Bottom of the lowest band, from local energies, in a tetragonal lattice with space group P4/nmm

A particle in the infinite continuum has H = −∇² + V, where

V = 1.5 C₁ + 2 C₂
C₁ = sin x sin z + sin y sin z
C₂ = sin x sin y cos z

The coordinates are the phases bᵢ·r of the cell's reciprocal basis, so ∇² = ∂x² + ∂y² + 1.5∂z², with energies in units of ħ²b₁²/2m. Reciprocal vectors G = (h, j, l) have integer entries, and |G|² = h² + j² + 1.5l². Bound the least energy E₀, which is measured from V's mean.

Bounds are rounded outwards (lower ones down, upper ones up). Percentages come from the printed numbers.

Term by term V ≥ −(1.5×2 + 2×1) = −5, and subdividing the cell proves V ≥ v = −3.61. To improve on E₀ ≥ −3.61, write H = (∇ + ∇S)†·(∇ + ∇S) + ε, with S real and periodic. Here ε = V + ∇²S − |∇S|² is the local energy of exp(−S). The first term is nonnegative and annihilates exp(−S), so min ε ≤ E₀ ≤ max ε (Barta).

Build S from C₁ and C₂. Each symmetrized wave C below has −∇²C = tC, so its coefficient in ∇Cᵢ·∇Cⱼ is that in CᵢCⱼ times (tᵢ + tⱼ − t)/2.

wave | t | size at most
C₁ | 2.5 | 2
C₂ | 3.5 | 1
C₃ = sin x sin y | 2 | 1
C₄ = cos 2x + cos 2y | 4 | 2
C₅ = cos 2z | 6 | 1
C₆ = sin x sin 2z + sin y sin 2z | 7 | 2
C₇ = cos 2x cos 2y | 8 | 1
C₈ = sin x sin y cos 2z | 8 | 1
C₉ = cos 2x cos 2z + cos 2y cos 2z | 10 | 2
C₁₀ = cos 2x sin y sin 2z + sin x cos 2y sin 2z | 11 | 2
C₁₁ = cos 2x cos 2y cos 2z | 14 | 1

C₁² = 1/2 + C₃ − (1/4) C₄ − (1/2) C₅ − C₈ + (1/4) C₉, so |∇C₁|² = 5/4 + (3/2) C₃ − (1/8) C₄ + (1/4) C₅ + (3/2) C₈ − (5/8) C₉
C₁C₂ = (1/4) C₆ − (1/4) C₁₀, so ∇C₁·∇C₂ = −(1/8) C₆ + (5/8) C₁₀
C₂² = 1/8 − (1/8) C₄ + (1/8) C₅ + (1/8) C₇ − (1/8) C₉ + (1/8) C₁₁, so |∇C₂|² = 7/16 − (3/16) C₄ + (1/16) C₅ − (1/16) C₇ + (3/16) C₉ − (7/16) C₁₁

For S = s₁C₁ + s₂C₂, ε has mean −1.25 s₁² − 0.4375 s₂², and its terms include C₁ times 1.5 − 2.5 s₁ and C₂ times 2 − 3.5 s₂.

The coefficients 0.6 and 4/7 would make ∇²S cancel V. Tuned for a term-by-term estimate, S = 0.31 C₁ + 0.57 C₂ gives
ε = −0.26226875 + 0.725 C₁ + 0.005 C₂ − 0.14415 C₃ + 0.07293125 C₄ − 0.04433125 C₅ + 0.044175 C₆ + 0.02030625 C₇ − 0.14415 C₈ − 0.00085625 C₉ − 0.220875 C₁₀ + 0.14214375 C₁₁.
The waves add up to at most 2.6278 in size, so E₀ ≥ −2.891.

Tuned for the true minimum, S = 0.37 C₁ + 0.4 C₂ gives
ε = −0.241125 + 0.575 C₁ + 0.6 C₂ − 0.20535 C₃ + 0.0471125 C₄ − 0.044225 C₅ + 0.037 C₆ + 0.01 C₇ − 0.20535 C₈ + 0.0555625 C₉ − 0.185 C₁₀ + 0.07 C₁₁.
At (π/2, π/2, π), ε ≈ −1.421, and subdivision proves −1.473 ≤ ε ≤ 1.30 everywhere.

Since min ε is concave in S, it can be maximized numerically, and then proved by subdivision. The listed waves join S in order of their terms' sizes in the last ε above. The shortfall is measured from the upper end of −0.6330 ≤ E₀ ≤ −0.6329, which Ritz's method and a Schur complement give in 747 fully symmetric functions (the ground state is positive, so it has that symmetry).

waves in S | rounded coefficients of C₁, C₂ | E₀ ≥ | relative shortfall | time
C₁ and C₂ | 0.37, 0.40 | −1.460 | 131% | 55 ms
+ C₃, C₁₀ | 0.41, 0.52 | −0.971 | 53% | 0.2 s
+ C₄, C₈, C₉ | 0.46, 0.50 | −0.930 | 47% | 0.6 s
+ C₅, C₆, C₇, C₁₁ | 0.49, 0.50 | −0.814 | 29% | 0.4 s
+ 11 more from the previous row's ε | 0.55, 0.50 | −0.713 | 13% | 0.9 s
+ 22 more from the previous row's ε | 0.58, 0.54 | −0.652 | 3.0% | 1.7 s

The dual of the first row minimizes the energy over densities subject only to the uncertainty relation ⟨−∇²⟩ ≥ (25/16) ⟨C₁⟩²/⟨5/4 + (3/2) C₃ − (1/8) C₄ + (1/4) C₅ + (3/2) C₈ − (5/8) C₉⟩ and those for other mixtures of C₁ and C₂. These means are uncertified:

mean of | relaxed density | ground state
C₁ | −1.1 | −0.7
C₂ | −0.24 | −0.14
−∇² | 0.69 | 0.68

Second-order perturbation theory gives −1.5²×(1/2)/2.5 − 2²×(1/8)/3.5 ≈ −0.5929, which is provably too high, by about 6.3% of |E₀|.